Freezing one spin at a time: a lower bound for a 12-site piece of the triangular lattice in the Hubbard model

The sites, with one orbital each, lie on a triangular grid:

     1
   2   3       4
 5   6   7   8   9  10
          11  12

The 19 nearest-neighbour bonds are 1–2–3, 5–6–7–8–9–10, 11–12, 1–3, 2–5, 2–6, 3–6, 3–7, 4–8, 4–9, 7–11, 8–11, 8–12 and 9–12. The Hamiltonian is H = −t Σ hᵢⱼ + U Σ nᵢ↑nᵢ↓, where hᵢⱼ = Σσ (c†ᵢσ cⱼσ + h.c.) hops along a bond. Here t = −1 and U = 2, so energies are in units of |t|.

We bound E₀, the lowest energy of this finite lattice model with 12 electrons, from below using only 12×12 matrices.

Bounds are rounded outwards (lower ones down, upper ones up), unless marked “about”. Gaps and percentages come from the printed numbers.

The one-electron levels are −2.089, −1.805, −1.618, −1.474, −1.303, −0.635, 0.191, 0.345, 0.618, 1.256, 2.976 and 3.538, so 12 free electrons close a shell below a gap of 0.826. Minimizing the one-body part and the interaction separately gives about −17.85. From above, the best determinant found gives −11.698 and a Lanczos vector of spin 0 over 853,776 determinants gives E₀ ≤ −12.405, a correlation energy of 0.707.

Every multiplet has a state with six electrons of each spin. Write H = H↑ + H↓, where H↑ has the up spins' one-body terms and half of the interaction. The down electrons don't move in H↑ (a Falicov–Kimball model), so its minimum is found by freezing them on six sites, raising those by 1, and filling the lowest six levels. H↓ has the same minimum. There are 924 patterns, in 560 symmetry classes, and all were bounded in interval arithmetic in 0.02 s. These are the lowest eight and the highest two. A bond is cut if just one of its ends holds a frozen electron.

frozen on | equivalent patterns | bonds cut | moving electrons there | energy ≥
{1, 4, 5, 7, 10, 12} | 1 | 14 | 1.75 | −6.8300
{1, 4, 5, 7, 10, 11} | 1 | 12 | 1.88 | −6.7268
{3, 4, 5, 7, 10, 12} | 2 | 14 | 1.81 | −6.7161
{1, 2, 4, 7, 10, 12} | 2 | 14 | 1.86 | −6.6811
{1, 4, 5, 7, 9, 10} | 1 | 11 | 1.99 | −6.6796
{1, 3, 4, 5, 7, 10} | 2 | 11 | 1.98 | −6.6676
{1, 4, 7, 9, 10, 12} | 2 | 10 | 1.98 | −6.6567
{1, 3, 4, 5, 10, 12} | 2 | 12 | 1.95 | −6.6565
{2, 3, 8, 9, 11, 12} | 2 | 11 | 2.58 | −5.8872
{2, 3, 6, 8, 11, 12} | 1 | 11 | 2.50 | −5.8747

With {1, 4, 5, 7, 10, 12} frozen, the filled levels are −1.661, −1.597, −1.414, −1.153, −0.864 and −0.141, and the next is 1.118. No pattern cuts more than its 14 bonds. Before rounding, the filled levels add up to the table's first energy, so E₀ ≥ 2×(−6.8300) = −13.6600. That closes 77% of the distance from −17.85 to the upper bound and leaves 178% of the correlation energy.

Nothing yet makes the frozen and the moving electrons share one density, as the two spins do at Sᶻ = 0 in any multiplet. Adding Σ wᵢ(nᵢ↑ − nᵢ↓) to H↑ and subtracting it from H↓ leaves H unchanged, and keeps the halves mirror images. A moving electron now pays wᵢ and a frozen one −wᵢ. The table gives mean densities per spin and site for the pattern above, each rounded on its own, and tuned values of w, with w₁ = 0.

equivalent sites | frozen | moving | trial state | w
1, 5 | 1 | 0.33 | 0.47 | 0
2 | 0 | 0.70 | 0.55 | 0.12
3, 6 | 0 | 0.71 | 0.54 | 0.07
4 | 1 | 0.24 | 0.43 | −0.08
7 | 1 | 0.36 | 0.48 | 0.01
8 | 0 | 0.72 | 0.56 | 0.11
9 | 0 | 0.68 | 0.50 | −0.04
10 | 1 | 0.15 | 0.41 | −0.2
11 | 0 | 0.74 | 0.53 | 0.06
12 | 1 | 0.35 | 0.51 | 0.02

lowest patterns now | bonds cut | filled levels' sum ≥ | Σw over the pattern | energy ≥
{1, 5, 7, 8, 9, 12} | 12 | −6.2506 | 0.1 | −6.3506
{2, 3, 4, 6, 9, 11} | 13 | −6.1497 | 0.2 | −6.3497
{1, 4, 5, 7, 9, 11} | 13 | −6.3980 | −0.05 | −6.3480
{2, 3, 6, 8, 9, 11} | 14 | −5.9552 | 0.39 | −6.3452
{1, 4, 5, 7, 10, 12} | 14 | −6.5942 | −0.25 | −6.3442
{2, 3, 6, 8, 9, 12} | 12 | −5.9926 | 0.35 | −6.3426

So E₀ ≥ 2×(−6.3506) = −12.7012, and the gap shrinks by 76%, to 42% of the correlation energy. For other U and electron numbers N the same steps give:

U | N | a lowest pattern at w = 0 | bonds cut | E₀ ≥ | with tuned w | E₀ ≤ (determinant)
−4 | 12 | {2, 3, 6, 8, 9, 11} | 14 | −34.672 | −33.794 | −31.922
0.5 | 12 | {1, 4, 5, 7, 10, 12} | 14 | −16.656 | −16.365 | −16.294
4 | 12 | {1, 4, 5, 7, 10, 12} | 14 | −10.672 | −9.503 | −6.763
8 | 12 | {1, 4, 5, 7, 10, 12} | 14 | −6.920 | −6.085 | −3.484
16 | 12 | {1, 4, 5, 7, 10, 12} | 14 | −3.714 | −3.399 | −1.749
2 | 6 | {1, 2, 4} | 6 | −10.671 | −10.220 | −9.657
2 | 8 | {1, 2, 5, 10} | 5 | −12.991 | −12.270 | −11.292
2 | 10 | {1, 4, 5, 10, 12} | 10 | −14.216 | −13.058 | −12.146
2 | 14 | {1, 3, 5, 6, 7, 9, 11} | 11 | −10.753 | −10.422 | −9.509
2 | 16 | {1, 2, 3, 5, 6, 7, 8, 9} | 7 | −7.415 | −6.835 | −6.112
2 | 18 | {2, 3, 4, 6, 7, 8, 9, 11, 12} | 5 | −2.912 | −2.231 | −1.879